Closed walks for free fermions on an infinite decorated chain of four sites per cell

Each site has one fermion mode, and the number of particles is free. H is the sum of h over all shifts of the site numbers by multiples of 4. Enclose the ground-state energy per cell, e₀, for
  (a) h = (−c₁†c₂ − 3c₁†c₃ − 3c₁†c₄ − 3c₁†c₆ − 3c₂†c₃ − c₂†c₄ − 2c₂†c₇ − c₄†c₅ + h.c.) + c₁†c₁ + c₂†c₂ + c₃†c₃ + c₄†c₄
  (b) h = (−2c₁†c₂ − 2c₁†c₃ + c₁†c₄ + c₁†c₆ − c₂†c₃ + c₂†c₄ − c₂†c₇ − c₄†c₅ + h.c.)
  (c) h = (−c₁†c₂ − c₁†c₃ − c₁†c₄ − c₁†c₆ − c₂†c₃ + c₂†c₄ + c₂†c₇ − c₄†c₅ + h.c.)

Bounds, including intermediate ones, are rounded outwards (lower ones down, upper ones up). Percentages come from the rounded numbers as printed.

(a) Let T be the one-particle matrix, with traces per cell. Filling its negative levels gives e₀ = (tr T − S)/2, with S = tr |T|. S is bounded through the traces of powers of T, which are sums over closed walks. Here tr T = 4. Applied to each site's unit vector, T, T² and T³ give the nonzero amplitudes (with × marking repeats)
  site 1: {−3 ×3, −1 ×2, 1}, {−6, −5, −3, −2, 3, 6 ×3, 7, 10, 11, 30}, {−150, −137, −111, −57, −46, −39, −36, −25 ×2, −21 ×2, −9 ×2, −6, 9, 18, 64}
  site 2: {−3 ×2, −2, −1 ×2, 1}, {−6, −4, −3, 1, 3, 7, 9 ×3, 10 ×2, 25}, {−150, −126, −102, −61, −46, −36, −30, −21 ×2, −18, −16 ×2, 9 ×3, 49}
  site 3: {−3 ×2, −2, 1}, {−4, −3 ×2, 5, 6 ×3, 9, 11, 12, 23}, {−137, −126, −102, −39, −29, −21, −18 ×3, −15 ×2, −9 ×2, −6, 18, 24, 49}
  site 4: {−3, −1 ×2, 1}, {−5, −2, 1, 3 ×4, 5, 10, 12 ×2}, {−111, −61, −57, −30, −29, −21, −9 ×2, −6 ×2, −3 ×2, −1 ×2, 9 ×2, 24, 28}
Their squared norms add up to tr T² = 30 + 25 + 23 + 12 = 90, tr T⁴ = 1361 + 1188 + 1042 + 479 = 4070 and tr T⁶ = 68603 + 61175 + 52773 + 23249 = 205800. By Hölder's inequality, √((tr T²)³/tr T⁴) ≤ S ≤ √(n tr T²) for n sites. That is √(90³/4070) ≤ S ≤ √(4·90), or 13.3834 ≤ S ≤ 18.9737.

By the rows' sums of absolute values, every level has a size x between 0 and 12. Sum over the levels a polynomial that is nonnegative there, and whose only odd power is x:
  (x − 4)²(12 − x)(x + 20) = −x⁴ + 288x² − 2048x + 3840, so S ≤ (−4070 + 288·90 + 3840·4)/2048 ≤ 18.1690
  (x² − 9x + 14)²(x² + 18x + 95) = x⁶ − 120x⁴ + 6015x² − 20412x + 18620, so S ≤ (205800 − 120·4070 + 6015·90 + 18620·4)/20412 ≤ 16.3253
Finally, e₀ = (4 − S)/2.

Hence −6.1627 ≤ e₀ ≤ −4.6917, a gap of 22% of the upper bound's depth below the spectrum's mean (at 2). A grid of wavevectors gives −5.663 (uncertified).

(b) Here tr T = 0. Applied to each site's unit vector, T, T² and T³ give the nonzero amplitudes
  site 1: {−2 ×2, −1, 1 ×2}, {−3 ×2, −2, −1, 1 ×3, 2, 3, 11}, {−30, −26, −13, −12, −3, −2, 1 ×4, 3 ×2, 4, 5, 17, 18}
  site 2: {−2, −1 ×2, 1 ×2}, {−2 ×2, −1 ×3, 1, 3 ×2, 4, 8}, {−30, −13, −12, −9, −4, −2, 1 ×6, 4, 10, 18}
  site 3: {−2, −1 ×2}, {−3, −2, −1, 1 ×4, 2, 4, 6}, {−26, −13, −9, −8, −2 ×4, −1, 1 ×3, 2 ×2, 3, 5, 6}
  site 4: {−1, 1 ×2}, {−3, −2 ×2, −1 ×3, 1 ×2, 3 ×2}, {−13, −4 ×2, −3, −2 ×2, −1 ×3, 1, 3 ×3, 6, 10, 17}
So tr T² = 11 + 8 + 6 + 3 = 28, tr T⁴ = 160 + 110 + 74 + 40 = 384 and tr T⁶ = 2578 + 1760 + 1088 + 674 = 6100. By Hölder's inequality, √(28³/384) ≤ S ≤ √(4·28), or 7.5608 ≤ S ≤ 10.5831.

Now x ≤ 7:
  (2x − 5)²(7 − x)(x + 12) = −4x⁴ + 411x² − 1805x + 2100, so S ≤ (−4·384 + 411·28 + 2100·4)/1805 ≤ 10.1784
  (x² − 6x + 7)²(x² + 12x + 43) = x⁶ − 51x⁴ + 1191x² − 3024x + 2107, so S ≤ (6100 − 51·384 + 1191·28 + 2107·4)/3024 = 7073/756 ≤ 9.3559
Finally, e₀ = −S/2.

Hence −4.6780 ≤ e₀ ≤ −3.7804, a gap of 24% of the upper bound's depth below the spectrum's mean (at 0). A grid of wavevectors gives −4.410.

(c) Here tr T = 0. Applied to each site's unit vector, T, T² and T³ give the nonzero amplitudes
  site 1: {−1 ×5}, {−2, −1 ×3, 1, 2 ×2, 5}, {−9 ×3, −7 ×2, −2 ×3, −1 ×2, 2 ×4}
  site 2: {−1 ×3, 1 ×2}, {−2, 1 ×4, 2, 5}, {−9 ×2, −5, −1 ×2, 2 ×5, 7 ×2}
  site 3: {−1 ×2, 1}, {−1 ×3, 1 ×3, 2, 3}, {−7, −5, −2 ×2, −1, 1 ×5, 7}
  site 4: {−1 ×2, 1}, {−1 ×2, 1 ×4, 2 ×2, 3}, {−9, −7, −2 ×2, −1, 1 ×5, 2 ×4, 7}
So tr T² = 5 + 5 + 3 + 3 = 16, tr T⁴ = 41 + 37 + 19 + 23 = 120 and tr T⁶ = 371 + 307 + 137 + 209 = 1024. By Hölder's inequality, √(16³/120) ≤ S ≤ √(4·16), or 5.8423 ≤ S ≤ 8.

Now x ≤ 5:
  (x − 2)²(5 − x)(x + 9) = −x⁴ + 57x² − 196x + 180, so S ≤ (−120 + 57·16 + 180·4)/196 = 54/7 ≤ 7.7143
  (x² − 4x + 3)²(x² + 8x + 19) = x⁶ − 23x⁴ + 235x² − 384x + 171, so S ≤ (1024 − 23·120 + 235·16 + 171·4)/384 = 677/96 ≤ 7.0521
  x(2x − 5)²(5 − x)(8x² + 80x + 225) = −32x⁶ + 1300x⁴ − 18125x² + 28125x, so S ≥ (32·1024 − 1300·120 + 18125·16)/28125 ≥ 5.9295
Finally, e₀ = −S/2.

Hence −3.5261 ≤ e₀ ≤ −2.9647, a gap of 19% of the upper bound's depth below the spectrum's mean (at 0). A grid of wavevectors gives −3.389.